Linear HeHHe⁴⁺ along a magnetic field of 4.7e9 T

Nuclei of charges 2, 1 and 2 are fixed on the z axis at −0.1, 0 and 0.1, at distances r₁, r₂ and r₃ from the electron. In atomic units the nonrelativistic electron has H = ½(p + A)² − 10000 − 2/r₁ − 1/r₂ − 2/r₃, with A = 10000(−y, x, 0), so B = 20000, and the lowest Landau level is at 0. In the 3D continuum, enclose E, the second level with L_z = 0.

Bounds, including those on constants and percentages, are rounded outwards (lower ones down, upper ones up), as are the least and greatest depths. Gaps and percentages come from the printed numbers.

The Landau level n costs 20000n. Let Vₙ(z) be the attraction's element between levels 0 and n. A unit charge at the origin has V₀ = 100·g, with ζ = 100·|z| and g = √π exp(ζ²) erfc ζ. That peaks at √(10000π) ≤ 178, where (Vₙ/V₀)² = 1/4, 9/64 and 25/256 for n = 1, 2, 3, and falls as 1/|z| − 0.00005/|z|³. On n ≥ 1, a computed matrix norm gives 1/r ≤ 1.61n√B, so the attraction uses at most 5·1.61/√20000 ≤ 0.057 of those levels' cost. Completing the square on them puts E between the second levels of the 1D wells V₀ (of all the nuclei) and
  W = V₀ + Y/0.943,  Y = Σ Vₙχₙ over all n ≥ 1.
Freezing z gives χₙ = Vₙ/(20000n), and Schur's test allows the smoothed χₙ = (20000n + ½p_z²)⁻¹Vₙ. The table's Y is summed from unrounded Vₙ.
z | axial attraction | V₀ | V₁ | V₂ | frozen Y | smoothed Y
0 | ∞ | 217 | 88.8 | 66 | 0.69 | 0.35
0.05 | 73.3 | 72.2 | 1.10 | 0.055 | 6.1e-5 | 7.0e-5
0.1 | ∞ | 374 | 177 | 130 | 2.8 | 1.4
0.1025 | 820 | 293 | 104 | 64 | 0.71 | 0.58
0.105 | 419 | 237 | 63.7 | 33 | 0.24 | 0.26
0.11 | 219 | 170 | 27.4 | 10 | 0.041 | 0.057
0.12 | 117 | 108 | 7.45 | 1.4 | 0.0028 | 0.0045
0.15 | 54.7 | 53.9 | 0.737 | 0.037 | 2.7e-5 | 3.1e-5
0.3 | 18.3 | 18.3 | 0.0158 | 5.1e-5 | 1.3e-8 | 1.3e-8

The nodes of u″ = −q²u, q² = 2(depth + ε), count the levels below ε. Take ε = −86.5 with the frozen W's greatest depth in each step, and ε = −23.8 with V₀'s least. Start from u(0) = 0, by symmetry, and carry q and u′/u unrounded.
z | greatest | q | final u′/u | least | q | final u′/u
0 to 0.07 | 218 | 16.2 | 7.55 | 71.1 | 9.73 | 12.0
0.07 to 0.085 | 137 | 10.0 | 5.40 | 89.2 | 11.4 | 8.48
0.085 to 0.094 | 223 | 16.5 | 2.79 | 136 | 15.0 | 5.99
0.094 to 0.099 | 340 | 22.5 | 0.243 | 221 | 19.9 | 3.89
0.099 to 0.103 | 378 | 24.1 | −2.09 | 279 | 22.6 | 1.82
0.103 to 0.108 | 281 | 19.7 | −4.09 | 191 | 18.3 | 0.141
0.108 to 0.117 | 193 | 14.6 | −6.25 | 121 | 13.9 | −1.62
0.117 to 0.13 | 122 | 8.43 | −7.81 | 79.7 | 10.6 | −3.14
0.13 to 0.15 | 79.9 | 3.63i | −8.94 | 53.7 | 7.73 | −4.64
0.15 to 0.2 | 54 | 8.06i | −10.2 | 31.5 | 3.92 | −7.09
Beyond 0.2 the depths 31.7 and 0 add a node if u′/u < −10.5 and −6.90. With 0 and 1 nodes in z > 0, −86.5 ≤ E ≤ −23.8.

With fine steps, and χ₁ to χ_N smoothed and used in the trial f(z)(|0⟩ + Σχₙ|n⟩):
N | lower | upper | gap/binding | seconds
0 | −44.412 | −44.325 | 0.20% | 0.7
1 | −44.398 | −44.365 | 0.074% | 0.8
3 | −44.394 | −44.377 | 0.038% | 0.7
10 | −44.393 | −44.381 | 0.027% | 0.7
40 | −44.3920 | −44.3821 | 0.022% | 0.7
Relative gaps use the electron's binding energy at the best upper bound, 44.3821, or about 1210 eV. The adiabatic approximation, which keeps V₀ alone, has its level between −44.3302 and −44.3252. So the fine steps account for a gap of at most 0.012%, and that approximation misses between 0.11% and 0.16% of the binding.

The adiabatic state has ⟨V₀⟩ ≈ 91.4 and √⟨z²⟩ ≈ 0.166 (uncertified), and rms distance from the axis √(2/20000) ≈ 0.0100.

At spacing R the nuclei repel with 6/R:
R | E from | to | total from | to
0.025 | −14.234 | −14.230 | 225.766 | 225.770
0.05 | −22.470 | −22.464 | 97.530 | 97.536
0.075 | −34.864 | −34.855 | 45.136 | 45.145
0.1 | −44.392 | −44.382 | 15.608 | 15.618
0.15 | −52.929 | −52.918 | −12.929 | −12.918
0.2 | −54.842 | −54.832 | −24.842 | −24.832
0.4 | −52.595 | −52.585 | −37.595 | −37.585
These points don't bracket a minimum. A lone He⁺ with L_z = 0 has its lowest level between −47.497 and −47.490, below every total here.